¹³⁵Sn in the f7/2–p3/2–p1/2–h9/2–f5/2 shell model with pairing and quadrupole forces, spin 11/2

¹³⁵Sn is modelled as three neutrons outside an inert ¹³²Sn core, in the finite basis of the orbits 1f7/2, 2p3/2, 2p1/2, 0h9/2 and 1f5/2 at ε = 0, 0.9, 1.4, 1.6 and 2 MeV. They interact only through pairing of time-reversed states, with G = 0.15 MeV (so that a J = 0 pair in one orbit gains (j + ½)G), and the force −0.02 MeV·(r₁r₂/b²)² P₂(cos θ₁₂) between distinct nucleons, for oscillator orbitals of length b. Bound E, the lowest of the 53 levels with spin I = 11/2.

Bounds are rounded outwards (lower ones down, upper ones up). Gaps come from the printed numbers, and each set of other percentages is rounded to sum to 100%, counting any unlisted rest.

Some diagonal elements of the interaction V, in MeV:
f7/2–f7/2, J = 0, 2, 4, 6: −0.80, −0.09, 0.07, 0.07
f7/2–p3/2, J = 2…5: −0.13, 0.07, 0.03, 0.13
f7/2–p1/2, J = 3, 4: 0, 0
p3/2–p3/2, J = 0, 2: −0.47, 0.10
p3/2–p1/2, J = 1, 2: 0.17, 0.03
p1/2–p1/2, J = 0: −0.15
Between J = 0 pairs in f7/2, p3/2, p1/2, h9/2, f5/2, V ≈ [−0.80, −0.69, −0.30, −0.68, −0.55; −0.69, −0.47, −0.45, −0.47, −0.42; −0.30, −0.45, −0.15, −0.34, −0.51; −0.68, −0.47, −0.34, −0.95, −0.74; −0.55, −0.42, −0.51, −0.74, −0.64].

Average over all determinants of (f7/2)³. Pair counts times means of the unrounded V are 3·0.007 for f7/2–f7/2. With Σε = 0, this centroid, taken without regard to spin, is 0.02.

H is the sum over 3 pairs of V + (ε₁ + ε₂)/2, whose lowest eigenvalues are at least −1.859 (J = 0), −0.155 (J = 2), −0.028 (J = 4) and 0.059 (J = 6). So E ≥ 3·(−1.859) ≥ −5.58. By Sasaki's bound one pair state holds at most (3 − 1)/2 = one pair, so filling the multiplets gives E ≥ 1·(−1.859) + 2·(−0.155) ≥ −2.17.

Minimizing ⟨H⟩ over two-body density matrices that obey necessary conditions gives a lower bound. Coupled to good angular momentum, the matrix has 241 entries, with ⟨I²⟩ = 143/4 (which fixes the spin only on average). D, Q and G require ⟨O†O⟩ ≥ 0 for O = aa, a†a† and a†a, and T1 and T2 require ⟨O†O + OO†⟩ ≥ 0 for a†a†a† and a†a†a, in blocks labelled by the rank of O. Where a row's optimum clearly violates a block not yet imposed, one is named.
conditions | blocks, largest size | E ≥ | gap | violated eigenvalue | time
D | 9, 11 | −2.61 | 95% | G(1): −0.11 | 80 ms
DQ | 18, 11 | −2.61 | 95% | G(1): −0.11 | 0.1 s
DG | 19, 20 | −1.28 | 46% | T2(1/2): −0.069 | 0.4 s
DQG | 28, 20 | −1.28 | 46% | T2(1/2): −0.069 | 0.6 s
+T1 | 40, 65 | −1.28 | 46% | T2(1/2): −0.069 | 4 s
+T2 | 53, 204 | −1.04 | 38% | – | 58 s
From above, diagonalization (155 states, 20 ms) gives 0.00. So −1.04 ≤ E ≤ 0.00 MeV, with the lower bound from the +T2 row, whose own certificate isn't printed. Gaps to that upper bound are shares of 2.76 MeV, the depth of V's lowest eigenvalue.

In the trial state, the DQG certificate's squares make up its gap of 1.28 MeV (G 61%, D 39%). Of its 10 G blocks, these matter most. Listed, from unrounded values, are the lowest eigenvalue at the DQ optimum, the MeV lost if the block is dropped, its squares' value in the trial state, and the main transitions in its leading square.
block | eigenvalue | loss | value | transitions
(3) | −0.10 | 0.13 | 0.51 | 53% f7/2→f7/2, 15% f5/2→f5/2, 13% p3/2→f7/2
(1) | −0.11 | 0.052 | 0.17 | 76% f5/2→f5/2, 14% p3/2→p3/2
(2) | −0.08 | 0.019 | 0.10 | 72% h9/2→f7/2, 12% f5/2→p3/2, 6% f7/2→h9/2

The orbits' occupations (uncertified), and the number of pairs in the fullest J = 0 state:
optimum | f7/2 | p3/2 | p1/2 | h9/2 | f5/2 | pairs
DQ | 1.48 | 0.41 | 0.13 | 0.79 | 0.19 | 1.86
DQG | 2.20 | 0.26 | 0.06 | 0.37 | 0.11 | 1.04
+T1 | 2.20 | 0.26 | 0.06 | 0.37 | 0.11 | 1.04
+T2 | 2.13 | 0.24 | 0.06 | 0.49 | 0.09 | 1.03
diagonalization | 2.93 | 0.06 | <0.001 | 0.002 | 0.005 | 0

The lowest level of each of these spins, with the same H, has these two lower bounds and upper bound:
I | DQG | +T2 | E ≤
1/2 | −1.99 | −1.93 | 0.00
3/2 | −1.95 | −1.87 | −0.39
5/2 | −1.88 | −1.76 | −0.18
7/2 | −1.75 | −1.58 | −1.08
9/2 | −1.56 | −1.34 | 0.12
11/2 | −1.28 | −1.04 | 0.00
13/2 | −0.91 | −0.66 | 1.05
These figures can't order I = 1/2, 3/2, 5/2 or 9/2 against I = 7/2. Above the I = 7/2 level, I = 11/2 lies at 0.04 to 1.58 and I = 13/2 lies at 0.42 to 2.63 MeV.